The ground-state spin of spins 1 on a polyhedron of 6 triangles, 6 quadrilaterals and 1 hexagon

All 13 sites have spin s = 1. H = Σ J Sᵢ·Sⱼ over 24 bonds:
J = 1 on the path 1–2–…–13, 1–6, 1–7, 2–4, 2–6, 3–9, 4–9, 4–11, 5–12, 6–13, 7–10, 8–10, 10–13
Without diagonalizing, which total spin from 0 to 13 has the least energy E(S)? M is the total Sᶻ.

Bounds are rounded outwards (lower ones down, upper ones up). Differences and the percentage come from the printed bounds.

Lieb–Mattis fails on the loop 1–2–6–1, with its 3 antiferromagnetic bonds. A best collinear state turns 2, 5, 7, 9, 11, 13 down and frustrates 1–6, 3–4, 8–10, for an energy −24 + 2×3 = −18 and |M| = 1.

S(A) sums the spins on the sites A, and a ⊗ b → c gives the sizes of two spins and of their sum. In a coupled state Sᵢ acts as gᵢS(A) (projection theorem), with g = 1 at first. Joining A to B adds the energy K times the product S(A)·S(B), where K = Σ J gᵢgⱼ over the bonds between them:
  Align S(2,7) to 2: g = 1/2.
  Align S(3,8) to 2: g = 1/2.
  Align S(5,11) to 2: g = 1/2.
  Align S(6,10,12) to 3: g = 1/3.
  S(6,10,12) with S₁₃, 3 ⊗ 1 → 2: product (6 − 12 − 2)/2 = −4, K = 3×1×(1/3) = 1, energy −4; g scales by (12 − 4)/6 = 4/3 and −1/3.
  S₄ with S(6,10,12,13), 1 ⊗ 2 → 3: product (12 − 2 − 6)/2 = 2, K = 0, energy 0; g scales by (2 + 2)/12 = 1/3 and 2/3.
  S(4,6,10,12,13) with S(5,11), 3 ⊗ 2 → 1: product (2 − 12 − 6)/2 = −8, K = 2×1×(1/3)×(1/2) + 4×1×(8/27)×(1/2) = 25/27, energy −200/27; g scales by (12 − 8)/2 = 2 and −1.
  S(3,8) with S(4,5,6,10,11,12,13), 2 ⊗ 1 → 3: product (12 − 6 − 2)/2 = 2, K = 1×(1/2)×(2/3) + 1×(1/2)×(16/27) = 17/27, energy 34/27; g scales by (6 + 2)/12 = 2/3 and 1/3.
  S(3,4,5,6,8,10,11,12,13) with S₉, 3 ⊗ 1 → 2: product (6 − 12 − 2)/2 = −4, K = 2×1×(1/3) + 1×(2/9) + 1×(16/81) = 88/81, energy −352/81; g scales by (12 − 4)/6 = 4/3 and −1/3.
  S₁ with S(3,4,5,6,8…13), 1 ⊗ 2 → 3: product (12 − 2 − 6)/2 = 2, K = 1×(64/243) = 64/243, energy 128/243; g scales by (2 + 2)/12 = 1/3 and 2/3.
  S(1,3,4,5,6,8…13) with S(2,7), 3 ⊗ 2 → 1: product (2 − 12 − 6)/2 = −8, K = 2×1×(1/3)×(1/2) + 2×1×(8/27)×(1/2) + 1×(16/81)×(1/2) + 3×1×(128/729)×(1/2) = 241/243, energy −1928/243.
So min E ≤ −4 − 200/27 + 34/27 − 352/81 + 128/243 − 1928/243 = −1774/81, with S = 1. A matrix-product state certifies E(1) ≤ −23.093. Any sector with a lower bound above that is out.

Split H − 3M into solvable pieces, whose minima add up to a lower bound. M′ is a piece's own M:
  0.15 S₁·S₂ − 0.3M′ is least at 1 ⊗ 1 → 1: 0.15×(−1) − 0.3×1 = −0.45; likewise S₁·S₇, S₂·S₃, S₃·S₉, S₇·S₈ and S₈·S₉
  0.15 S₂·S(1,3) − 0.4M′ is least at 1 ⊗ 2 → 2: 0.15×(−1) − 0.4×2 = −0.95; likewise S₇·S(1,8) and S₉·S(3,8)
  0.25 S₄·S(5,11) − 0.5M′ is least at 1 ⊗ 2 → 1: 0.25×(−3) − 0.5×1 = −1.25; likewise S₆·S(5,13) and S₁₀·S(11,13)
  0.3 S₄·S(2,5,9,11) is least at 1 ⊗ 4 → 3: 0.3×(−5) = −1.5; likewise S₆·S(2,5,7,13) and S₁₀·S(7,9,11,13)
  0.05 S₁₂·S(5,11) − 0.1M′ is least at 1 ⊗ 2 → 1: 0.05×(−3) − 0.1×1 = −0.25; likewise S₁₂·S(5,13) and S₁₂·S(11,13)
  0.25 S(1,2,6)² − 0.6M′ is least at spin 1: 0.25×2 − 0.6×1 = −0.1; likewise S(1,6,7)², S(2,3,4)², S(3,4,9)², S(7,8,10)² and S(8,9,10)²
  0.2 S(1,6)·S(2,7) − 0.4M′ is least at 2 ⊗ 2 → 1: 0.2×(−5) − 0.4×1 = −1.4; likewise S(2,9)·S(3,4) and S(7,9)·S(8,10)
  0.45 S(4,12)·S(5,11) − 0.9M′ is least at 2 ⊗ 2 → 1: 0.45×(−5) − 0.9×1 = −3.15; likewise S(5,13)·S(6,12) and S(10,12)·S(11,13)
Bonds in several pieces get their full J: 0.5 + 0.2 + 2×0.15 = 1 on 1–2; 2×0.5 = 1 on 1–6; 0.5 + 0.3 + 0.2 = 1 on 2–4; 0.45 + 0.3 + 0.25 = 1 on 4–5; 2×0.45 + 2×0.05 = 1 on 5–12 (and bonds equivalent by symmetry). The pieces' fields total 2×0.6 + 3×0.4 + 2×0.3 = 3 on 1, 2, 3, 7, 8, 9; 0.9 + 2×0.6 + 0.5 + 0.4 = 3 on 4, 6, 10; 2×0.9 + 2×0.5 + 2×0.1 = 3 on 5, 11, 13; 3×0.9 + 3×0.1 = 3 on 12. Subtract the squares' s(s+1) terms, 9. The sum is −6×0.45 − 3×0.95 − 3×1.25 − 3×1.5 − 3×0.25 − 6×0.1 − 3×1.4 − 3×3.15 − 9 = −37.8, so at M = S, E(S) ≥ −37.8 + 3S. That reaches −23.093 at S ≈ 4.90, and excludes S ≥ 5.

A moment bound minimizes ⟨H⟩ requiring only ⟨O†O⟩ ≥ 0 for spin polynomials O of a given degree (at degree 3, scalars and vectors on connected sites), and that S² acts as S(S+1) in the moments used. Optimality adds two facts about a sector's lowest state: ⟨[H, Sᵢ·Sⱼ×Sₖ]⟩ = 0, and ⟨[O, [H, O]]⟩ ≥ 0 for O = Σ c Sᵢ·Sⱼ. Certified bounds on E(S) (costs are for S = 1), with a dash where one wasn't run:
S | multiplets | degree 1 (20 moments, <0.1 s) ≥ | degree 2 (602, 0.5 s) ≥ | + optimality (602, 0.7 s) ≥ | + degree 3 (3739, 15 s) ≥ | trial ≤
0 | 11,298 | −34.864 | −22.976 | −22.918 | −22.598 | −22.467
1 | 30,537 | −36.001 | −23.380 | −23.314 | −23.144 | −23.093
2 | 41,262 | −35.615 | −22.813 | −22.736 | −22.522 | −22.426
3 | 42,042 | −34.745 | −21.657 | – | – | –
4 | 35,178 | −33.345 | −19.894 | – | – | –
5 | 24,882 | −31.385 | −17.546 | – | – | –
The spins not listed are already excluded.

Degree 1 removes none; degree 2 removes S = 0, 2, 3 and 4. E(1) is enclosed to 0.051 (0.22% of 23.093). So the ground state has S = 1, as the collinear state suggests. The lowest level of another spin lies between −22.598 + 23.093 = 0.495 and −22.467 + 23.144 = 0.677 higher. In H − hM, no higher spin crosses before h = −22.522 + 23.093 = 0.571.

Uncertified mean ⟨Sᶻᵢ⟩ at M = S = 1 in the last relaxation (trial state in brackets): 0.65 (0.65) on {1,3,8}, −0.41 (−0.42) on {2,7,9}, 0.23 (0.27) on {4,6,10}, −0.21 (−0.24) on {5,11,13}, 0.21 (0.25) on {12}. Over all sites they add up to M, apart from rounding.